A wire network of four cells at flux 2/5 per square

1 2 ·
3 4 4

Equal digits mark the unit squares of one cell, and thin wires follow the cells' outlines. With f = 2/5 flux quanta per square, bound the lowest eigenvalue λ of (−i d/ds − a)², where a is the vector potential along a wire and junctions are Kirchhoff. In a superconductor, λ sets the Little–Parks shift of Tc.

Bounds are rounded outwards (lower ones down, upper ones up). Percentages come from the printed bounds.

From the picture's lower left corner, the junctions are at A(1, 2), B(0, 1), C(1, 1), D(2, 1), E(1, 0). A ring of length P whose flux is δ from an integer costs at least (2πδ/P)². Share out each wire's kinetic energy among rings:

cells enclosed | wires | P | flux | level | share | share×level ≥
2 | AC AD CD | 4 | 2/5 | π²/25 | 1/2 | 0.1973
3 | BC BE CE | 4 | 2/5 | π²/25 | 1/2 | 0.1973
1, 2, 4 | AB AD BC CE DE | 10 | 8/5 | 4π²/625 | 1/2 | 0.0315
1, 3, 4 | AB AC BE CD DE | 10 | 8/5 | 4π²/625 | 1/2 | 0.0315

No wire's shares may exceed 1 in all, and each wire collects share×level from every ring through it. The phase θ is for later.

wire | cells beside it | ℓ | θ = 2πf∫x dy | share used | cost per probability
AB | 1 | 2 | 0 | 1 | 0.0315 + 0.0315 = 0.0630
AC | 1, 2 | 1 | −4π/5 | 1 | 0.1973 + 0.0315 = 0.2288
AD | 2 | 2 | −8π/5 | 1 | 0.1973 + 0.0315 = 0.2288
BC | 1, 3 | 1 | 0 | 1 | 0.1973 + 0.0315 = 0.2288
BE | 3 | 2 | 0 | 1 | 0.1973 + 0.0315 = 0.2288
CD | 2, 4 | 1 | 0 | 1 | 0.1973 + 0.0315 = 0.2288
CE | 3, 4 | 1 | −4π/5 | 1 | 0.1973 + 0.0315 = 0.2288
DE | 4 | 4 | −12π/5 | 1 | 0.0315 + 0.0315 = 0.0630

The cheapest wire bounds the whole, so λ ≥ 0.0630, set by AB and DE. From above, London's trial state has constant modulus. If its phase winds (1, 0, 0, 1) times around the cells, its loop currents 2πj obey Kirchhoff's equations, with lengths as resistances and winding − flux as the source:

4j₁ − j₂ − j₃ = 1 − 2/5
−j₁ + 4j₂ − j₄ = −2/5
−j₁ + 4j₃ − j₄ = −2/5
−j₂ − j₃ + 6j₄ = 1 − 4/5

Thus j = (22, −13, −13, 2)/190, and Σj×(right side) = 12/95. Times 4π², over the total length 14, this gives λ ≤ 0.3562. The windings (0, 0, 1, 1) give the next-lowest value, 0.4861.

Solving on each wire gives an exact count. The levels below k² number Σ⌊kℓ/π⌋ plus the negative pivots of the Hermitian matrix with diagonal Σ cot kℓ and off-diagonals −Σexp(iθ)/sin kℓ.

Here every kℓ is below π, so only the pivots count.

k | pivots, A to E | count
0.4603 | 3.54, 3.09, 5.73, 1.53, 0.00037 | 0
0.4604 | 3.54, 3.09, 5.73, 1.53, −0.0021 | 1

The count gives 0.211876 ≤ λ ≤ 0.211969. The rings reach 30% of that upper bound, and London's exceeds it by 68%.

The three methods at this and other fields:

flux f | rings' bound, best shares | λ | London's bound | windings
1/16 | 0.0188 | 0.0273 to 0.0274 | 0.0276 | (0, 0, 0, 0)
1/8 | 0.0755 | 0.107 to 0.108 | 0.111 | (0, 0, 0, 0)
3/16 | 0.121 | 0.213 to 0.214 | 0.239 | (0, 0, 0, 1)
1/4 | 0.137 | 0.232 to 0.233 | 0.256 | (0, 0, 0, 1)
3/8 | 0.0986 | 0.215 to 0.216 | 0.361 | (1, 0, 0, 1)
2/5 | 0.0631 | 0.211876 to 0.211969 | 0.357 | (1, 0, 0, 1)
1/2 | 0.154 | 0.228 to 0.229 | 0.427 | (0, 1, 1, 1)